The equation of state of the two-orbital Kanamori model on the strained honeycomb lattice

Spin-½ electrons move on an infinite two-dimensional lattice with sites A and B in each cell. Each site i also has a second orbital, labelled i′. Each cell's bonds, with the far end's cell offset in brackets, are of two types:
  α (zigzag chains): B–A(1,0), B–A(0,1), with t = 1, t′ = 1
  β (between chains): A–B, with t = 1.4, t′ = 1.4
Each site has three bonds.

  H = Σ_bonds [−t T_ij − t′ T_i′j′] + Σ_sites [U d_i + U₂ d_i′ + ε′ n_i′ + U′ n_i n_i′ − J_H(2 S_i·S_i′ + (1/2) n_i n_i′ − P_ii′)],

with T_ij = Σ_σ (c†_iσ c_jσ + h.c.), n_i = n_i↑ + n_i↓, d_i = n_i↑ n_i↓, S_i the spin at i and P_ij = c†_i↑ c†_i↓ c_j↓ c_j↑ + h.c. Here U = 8, U₂ = 8, ε′ = 1, U′ = 6.4 and J_H = 0.8. Let e(n) be the ground-state energy per site at n electrons per site. What do bounds on it prove about the chemical potential, the charge gap at n = 5/2 and phase separation?

Bounds are rounded outwards (lower ones down, upper ones up), and the lines' intercepts down; a tiny safety margin can shift even round values. Percentages come from the printed numbers.

Lower bounds come from Anderson's argument. In a symmetry-averaged state equivalent terms have equal means, so one cell of H − μ Σ (n_i + n_i′) has the same mean as any cluster operator h with the same total coefficient for each type of term. That mean is at least the lowest level of h over all particle numbers, or the sum of these if several clusters share h. All sites are equivalent. The coefficients are optimized on the sites A00 B00 (I) and B00 A01 (II), and then on A00 B00 A01 A10, there with T_ij and S_i·S_j allowed on further pairs, in 9 s a point. Sites are named by position, so B10 is site B of cell (1,0). Upper bounds are from mean-field states or strips in matrix-product states of bond dimension up to 64. The gap between the two is given relative to the energy that the upper bound gains over uncorrelated sites, filled at random so as to minimize just the on-site terms.

At n = 5/2, with sites numbered from 1 as listed, the coefficients on two sites, at μ = 15.81, round to
  h on I = −1.4 T_12 − 1.4 T_1′2′ + 0.74(P_11′ + P_22′)/2 − 1.32(S_1·S_1′ + S_2·S_2′)/2 + 5.04(d_1 + d_2)/2 + 6.59(d_1′ + d_2′)/2 + 4.94(n_1 n_1′ + n_2 n_2′)/2 − 10.18(n_1′ + n_2′)/2 − 11.04(n_1 + n_2)/2.
  h on II = −2 T_12 − 2 T_1′2′ + 0.86(P_11′ + P_22′)/2 − 1.88(S_1·S_1′ + S_2·S_2′)/2 + 10.96(d_1 + d_2)/2 + 9.41(d_1′ + d_2′)/2 + 7.06(n_1 n_1′ + n_2 n_2′)/2 − 19.44(n_1′ + n_2′)/2 − 20.58(n_1 + n_2)/2.
With 0, 1, 2, … electrons the lowest levels are about 0.00, −6.92, −12.86, −17.15, −19.999, −20.036, −18.95, −15.60, −11.05 on I; 0.00, −12.29, −22.70, −31.15, −37.66, −38.848, −38.40, −35.68, −31.43 on II. The proved minima give e ≥ [−20.0356 − 38.8476 + 15.81 × 5]/2 ≥ 10.083.

The table's other lower bounds, including all those on 4 sites, come from separate certificates that are not shown. Unless stated otherwise, what follows uses the better lower bound in each row. Each certificate holds at every density, as a line of slope μ below e(n).
n | lower bound, 2 sites | lower bound, 4 sites | upper bound | uncorrelated sites | gap | the better bound's line
1/4 | −0.851 | −0.851 | −0.632 | 0 | 35% | −0.001 − 3.4n
1/2 | −1.701 | −1.418 | −0.927 | 0 | 53% | −0.987 − 0.862n
1 | −1.958 | −1.207 | −0.554 | 0 | 118% | −2.757 + 1.55n
3/2 | −0.417 | 1.026 | 2.015 | 3.300 | 77% | −8.549 + 6.383n
2 | 2.812 | 5.132 | 5.728 | 6.600 | 68% | −15.868 + 10.5n
5/2 | 10.083 | 11.526 | 12.467 | 13.800 | 71% | −24.964 + 14.596n
3 | 19.042 | 19.793 | 20.447 | 21.000 | 118% | −35.848 + 18.547n
13/4 | 24.421 | 24.750 | 25.339 | 26.250 | 65% | −43.728 + 21.07n
7/2 | 29.799 | 30.082 | 30.573 | 31.500 | 53% | −48.245 + 22.379n
Exactly, e(0) = 0 and e(4) = 42.

Since e is convex, its slopes on either side of n lie between those of any chords to a lower and a higher density. The best chords give:
  n = 1/4: μ ≥ (−0.851 − 0)/0.25 ≥ −3.41 and μ ≤ (−0.927 + 0.851)/0.25 ≤ −0.30
  n = 1/2: μ ≥ (−1.418 − 0)/0.5 ≥ −2.84 and μ ≤ (−0.554 + 1.418)/0.5 ≤ 1.73
  n = 1: μ ≥ (−1.207 + 0.927)/0.5 ≥ −0.56 and μ ≤ (2.015 + 1.207)/0.5 ≤ 6.45
  n = 3/2: μ ≥ (1.026 + 0.554)/0.5 ≥ 3.16 and μ ≤ (5.728 − 1.026)/0.5 ≤ 9.41
  n = 2: μ ≥ (5.132 − 2.015)/0.5 ≥ 6.23 and μ ≤ (12.467 − 5.132)/0.5 ≤ 14.67
  n = 5/2: μ ≥ (11.526 − 5.728)/0.5 ≥ 11.59 and μ ≤ (20.447 − 11.526)/0.5 ≤ 17.85
  n = 3: μ ≥ (19.793 − 12.467)/0.5 ≥ 14.65 and μ ≤ (30.573 − 19.793)/0.5 ≤ 21.56
  n = 13/4: μ ≥ (24.750 − 20.447)/0.25 ≥ 17.21 and μ ≤ (42 − 24.750)/0.75 ≤ 23.00
  n = 7/2: μ ≥ (30.082 − 20.447)/0.5 ≥ 19.27 and μ ≤ (42 − 30.082)/0.5 ≤ 23.84
The charge gap at n = 5/2, the jump of the slope, is at most 17.85 − 11.59 = 6.26. Chords cannot show that it is positive.

If two densities coexist, e is linear between them. That rules out these pairs, and any that enclose them:
  0 and 1: mixed with weights 3/4 and 1/4, they have energy at least −0.302, but e(1/4) ≤ −0.632;
  1/2 and 3/2: mixed with weights 1/2 and 1/2, they have energy at least −0.196, but e(1) ≤ −0.554;
  3/2 and 5/2: mixed with weights 1/2 and 1/2, they have energy at least 6.276, but e(2) ≤ 5.728;
  2 and 13/4: mixed with weights 3/5 and 2/5, they have energy at least 12.979, but e(5/2) ≤ 12.467;
  5/2 and 7/2: mixed with weights 1/2 and 1/2, they have energy at least 20.804, but e(3) ≤ 20.447;
  3 and 4: mixed with weights 1/2 and 1/2, they have energy at least 30.896, but e(7/2) ≤ 30.573.

At a given μ the density minimizes e − μn. A line a + sn and a trial value Φ of e − μn then require a + (s − μ)n ≤ Φ.
  At μ = 2 the state with n = 1 reaches −2.554, so n ≥ (−2.554 + 0.987)/(−0.862 − 2) ≥ 0.54 and n ≤ (−2.554 + 8.549)/(6.383 − 2) ≤ 1.37.
  At μ = 7 the state with n = 3/2 reaches −8.485, so n ≥ (−8.485 + 2.757)/(1.55 − 7) ≥ 1.05 and n ≤ (−8.485 + 15.868)/(10.5 − 7) ≤ 2.11.
  At μ = 12 the state with n = 2 reaches −18.272, so n ≥ (−18.272 + 8.549)/(6.383 − 12) ≥ 1.73 and n ≤ (−18.272 + 24.964)/(14.596 − 12) ≤ 2.58.
  At μ = 17 the state with n = 3 reaches −30.553, so n ≥ (−30.553 + 24.964)/(14.596 − 17) ≥ 2.32 and n ≤ (−30.553 + 43.728)/(21.07 − 17) ≤ 3.24.